A Schur complement for hard-core bosons on a graph of six sites and ten bonds

The bonds ⟨ij⟩ are 1–2, 1–3, 1–4, 2–3, 2–4, 3–5, 3–6, 4–5, 4–6, 5–6. N bosons, at most one to a site, have H = Σ [V nᵢnⱼ − t(bᵢ†bⱼ + bⱼ†bᵢ)]. Enclose the lowest eigenvalue E₀ for
  (a) N = 3; t = 1 on 1–2, 5–6 and 3 elsewhere; V = −4 on 1–2, 5–6 and 3 elsewhere
  (b) N = 3; t = 1; V = −4 on 1–2, 5–6 and 1 elsewhere
  (c) N = 3; t = 1; V = −2
  (d) N = 3; t = 1; V = −1

Bounds, including intermediate ones, are rounded outwards (lower ones down, upper ones up). Percentages come from the rounded numbers as printed.

(a) No off-diagonal element is positive, so by Perron–Frobenius some ground state is nonnegative and has every symmetry. Up to the site permutations (1 5 2 6), (1 2) and (3 4), the amplitudes (with their weights) are ψ₁ on 111000 (4), ψ₂ on 110010 (4), ψ₃ on 101100 (4), ψ₄ on 101010 (8). The weight w counts the configurations that share an amplitude. H is symmetric for the squared norm Σ wψ², and ⟨H⟩ = Σ wψ(Hψ)/Σ wψ². On the amplitudes, H acts as
  (Hψ)₁ = 2ψ₁ − 6ψ₂ − 6ψ₃
  (Hψ)₂ = −6ψ₁ − 5ψ₂ − 12ψ₄
  (Hψ)₃ = −6ψ₁ + 5ψ₃ − 12ψ₄
  (Hψ)₄ = −6ψ₂ − 6ψ₃ + 4ψ₄

Single out ψ₂, which has the lowest diagonal entry. Call its index a, and write Hₐₖ for the coefficient of ψₖ in (Hψ)ₐ. The block Q of the other amplitudes has no positive off-diagonal element. So for any positive vector u, it exceeds the diagonal matrix of the ratios dₖ = (Qu)ₖ/uₖ by a sum of squares. Eliminating those amplitudes then proves H ≥ E, if E is below every dₖ and Σₖ HₐₖHₖₐ/(dₖ − E) ≤ Hₐₐ − E. With u = (1, …, 1) the ratios are −4, −13, −2, and E = −14.33 passes:
  36/(−4 + 14.33) + 72/(−2 + 14.33) ≤ 9.3245 ≤ −5 + 14.33 = 9.33.

With u = (7, 6, 6) the ratios are −22/7, −14, −2, and E = −14.18 passes:
  36/(−22/7 + 14.18) + 72/(−2 + 14.18) ≤ 9.1731 ≤ −5 + 14.18 = 9.18.

For an upper bound, ψ = (7, 12, 6, 6) has Hψ = (−94, −174, −84, −84) and ⟨H⟩ = (−2632 − 8352 − 2016 − 4032)/(196 + 576 + 144 + 288) = −4258/301 ≤ −14.1461. Second-order perturbation theory, Hₐₐ − Σₖ HₐₖHₖₐ/(Hₖₖ − Hₐₐ), gives −5 − 36/7 − 8 ≈ −18.143, provably too low.

Hence −14.18 ≤ E₀ ≤ −14.1461, a gap of 0.33% of the trial energy's depth below the best unsymmetrized configuration (at −4). Numerically (uncertified) E₀ ≈ −14.1548, so the lower bound has 74% of the slack.

(b) Now
  (Hψ)₁ = −2ψ₁ − 2ψ₂ − 2ψ₃
  (Hψ)₂ = −2ψ₁ − 5ψ₂ − 4ψ₄
  (Hψ)₃ = −2ψ₁ + ψ₃ − 4ψ₄
  (Hψ)₄ = −2ψ₂ − 2ψ₃

Single out ψ₂. With u = (1, …, 1) the ratios are −4, −5, −2, and E = −7.57 passes:
  4/(−4 + 7.57) + 8/(−2 + 7.57) ≤ 2.5568 ≤ −5 + 7.57 = 2.57.

With u = (4, 3, 3) the ratios are −7/2, −17/3, −2, and E = −7.48 passes:
  4/(−7/2 + 7.48) + 8/(−2 + 7.48) ≤ 2.4649 ≤ −5 + 7.48 = 2.48.

For an upper bound, ψ = (7, 14, 4, 5) has Hψ = (−50, −104, −30, −36) and ⟨H⟩ = (−1400 − 5824 − 480 − 1440)/(196 + 784 + 64 + 200) = −2286/311 ≤ −7.3504. Second-order perturbation theory gives −5 − 4/3 − 8/5 ≈ −7.933, provably too low.

Hence −7.48 ≤ E₀ ≤ −7.3504, a gap of 3.9% of the trial energy's depth below the best unsymmetrized configuration (at −4). Numerically E₀ ≈ −7.3523, so the lower bound has 99% of the slack.

(c) Now
  (Hψ)₁ = −6ψ₁ − 2ψ₂ − 2ψ₃
  (Hψ)₂ = −2ψ₁ − 3ψ₂ − 4ψ₄
  (Hψ)₃ = −2ψ₁ − 5ψ₃ − 4ψ₄
  (Hψ)₄ = −2ψ₂ − 2ψ₃ − 6ψ₄

Single out ψ₁. With u = (1, …, 1) the ratios are −7, −9, −10, and E = −10.3 passes:
  4/(−7 + 10.3) + 4/(−9 + 10.3) ≤ 4.2891 ≤ −6 + 10.3 = 4.3.

With u = (5, 7, 6) the ratios are −39/5, −59/7, −10, and E = −10.12 passes:
  4/(−39/5 + 10.12) + 4/(−59/7 + 10.12) ≤ 4.0891 ≤ −6 + 10.12 = 4.12.

For an upper bound, ψ = (5, 4, 6, 5) has Hψ = (−50, −42, −60, −50) and ⟨H⟩ = (−1000 − 672 − 1440 − 2000)/(100 + 64 + 144 + 200) = −1278/127 ≤ −10.0629. Ignoring the degeneracy H₁₁ = H₄₄, second-order perturbation theory gives −6 − 4/3 − 4 ≈ −11.333, provably too low.

Hence −10.12 ≤ E₀ ≤ −10.0629, a gap of 1.4% of the trial energy's depth below the best unsymmetrized configuration (at −6). Numerically E₀ ≈ −10.0666, so the lower bound has 94% of the slack.

(d) Now
  (Hψ)₁ = −3ψ₁ − 2ψ₂ − 2ψ₃
  (Hψ)₂ = −2ψ₁ − 2ψ₂ − 4ψ₄
  (Hψ)₃ = −2ψ₁ − 3ψ₃ − 4ψ₄
  (Hψ)₄ = −2ψ₂ − 2ψ₃ − 4ψ₄

Single out ψ₄. With u = (1, …, 1) the ratios are −7, −4, −5, and E = −8.3 passes:
  8/(−4 + 8.3) + 8/(−5 + 8.3) ≤ 4.2848 ≤ −4 + 8.3 = 4.3.

With u = (22, 25, 30) the ratios are −8, −94/25, −67/15, and E = −8.08 passes:
  8/(−94/25 + 8.08) + 8/(−67/15 + 8.08) ≤ 4.0659 ≤ −4 + 8.08 = 4.08.

For an upper bound, ψ = (7, 8, 10, 9) has Hψ = (−57, −66, −80, −72) and ⟨H⟩ = (−1596 − 2112 − 3200 − 5184)/(196 + 256 + 400 + 648) = −3023/375 ≤ −8.0613. Second-order perturbation theory gives −4 − 4 − 8 = −16, provably too low.

Hence −8.08 ≤ E₀ ≤ −8.0613, a gap of 0.37% of the trial energy's depth below the best unsymmetrized configuration (at −3). Numerically E₀ ≈ −8.0630, so the lower bound has 91% of the slack.